The mixture A₅B₂ in a one-dimensional trap, with Gaussian forces

Five bosons A of mass 3 and two bosons B of mass 1 move in ℝ, each with p²/2m + ½mx² (ħ = ω = 1). A pair at distance r has V = 0.4 exp(−r²) for AA, V = 0.8 exp(−r²) for AB and V = 0 for BB. E is the ground-state energy.

Bounds, including those on the pairs' levels, are rounded outwards (lower ones down, upper ones up). The gap and percentages come from the printed numbers.

The total mass is 15 + 2 = 17. Post's identity makes H − 1/2 a sum of pair terms ½wp² + ½kr² + V, with k = mm′/17 and w = (m + m′)²/(17mm′). Bazley's projection certifies their levels.
pair | number | k | w | √(wk) | first order | level ≥
AA | 10 | 9/17 | 4/17 | 0.3529 | 0.1765 + 0.3098 | 0.4720
AB | 10 | 3/17 | 16/51 | 0.23529 | 0.1176 + 0.5237 | 0.4840
BB | 1 | 1/17 | 4/17 | 0.1176 | 0.0588 + 0 | 0.0588
So E ≥ 0.5 + 10 × 0.4720 + 10 × 0.4840 + 0.0588 = 10.1188.

The internal kinetic energy of A₅ and B₂ can be reshared, since any normalized mix of pᵢ − P/N, pⱼ − P′/N′ and two species' relative momentum is conjugate to r, with P and P′ their total momenta. A share s from N bosons of total mass M gives like pairs w = 4s/M, and n unlike pairs √w = Σ√(s(N − 1)²/Mn) + √((M + M′)²/17MM′n). A gives 0.76 (was 15/17) to AA and 0.24 (was 2/17) to AB; B gives 0.89 (was 15/17) to AB and 0.11 (was 2/17) to BB (0.30 s to optimize).
pair | w, rounded down | √(wk) | first order | level ≥
AA | 0.76 × 4/15 ≥ 0.20266 | 0.3276 | 0.1638 + 0.3144 | 0.4635
AB | [√(0.24 × 8/75) + √(0.89 × 1/20) + √(17/300)]² ≥ 0.37087 | 0.2558 | 0.1279 + 0.5111 | 0.4949
BB | 0.11 × 2 ≥ 0.22000 | 0.11376 | 0.0569 + 0 | 0.0568
Now E ≥ 0.5 + 10 × 0.4635 + 10 × 0.4949 + 0.0568 = 10.1408.

From above take exp(−½Σar²), with a = 0.37 for AA, 0.049 for AB and 0.093 for BB. A pair has ⟨r²⟩ = (1/2)R and ⟨exp(−r²)⟩ = (1 + R)^(−1/2), where R is its resistance in a network of conductances a. Modes within A have stiffness 5 × 0.37 + 2 × 0.049 = 1.948 and within B have stiffness 5 × 0.049 + 2 × 0.093 = 0.431. Energies are rounded up.
pair | R | (1/4)a(1/m + 1/m′) | (1/4)kR | ⟨V⟩ | all such pairs
AA | 2/1.948 ≈ 1.0267 | 0.0617 | 0.1359 | 0.2810 | 4.7860
AB | (4/5)/1.948 + (1/2)/0.431 + 1/0.4900 ≈ 3.612 | 0.0164 | 0.1594 | 0.3726 | 5.4840
BB | 2/0.431 ≈ 4.640 | 0.0465 | 0.0683 | 0 | 0.1148
With the centre of mass, E ≤ 10.8848.

So 10.1408 ≤ E ≤ 10.8848. The gap 0.7440 is 11% of the trial state's Σ|⟨V⟩| = 6.54, and resharing closed 3% of Post's. Gaussians of the unrounded widths overshoot the reshared levels by totals of 0.0275 for AA, 0.6277 for AB and 0.0234 for BB, leaving 0.0654 for the trial state's extra kinetic energy and rounding.

Changing only AB gives:
V for AB | A's share to AB | Post | reshared | upper
−0.8 exp(−r²) | 0.65 | 0.505 | 0.826 | 0.874
0.4 exp(−r²) | 0.11 | 8.725 | 8.730 | 8.867
1.6 exp(−r²) | 0.522 | 11.315 | 11.507 | 14.218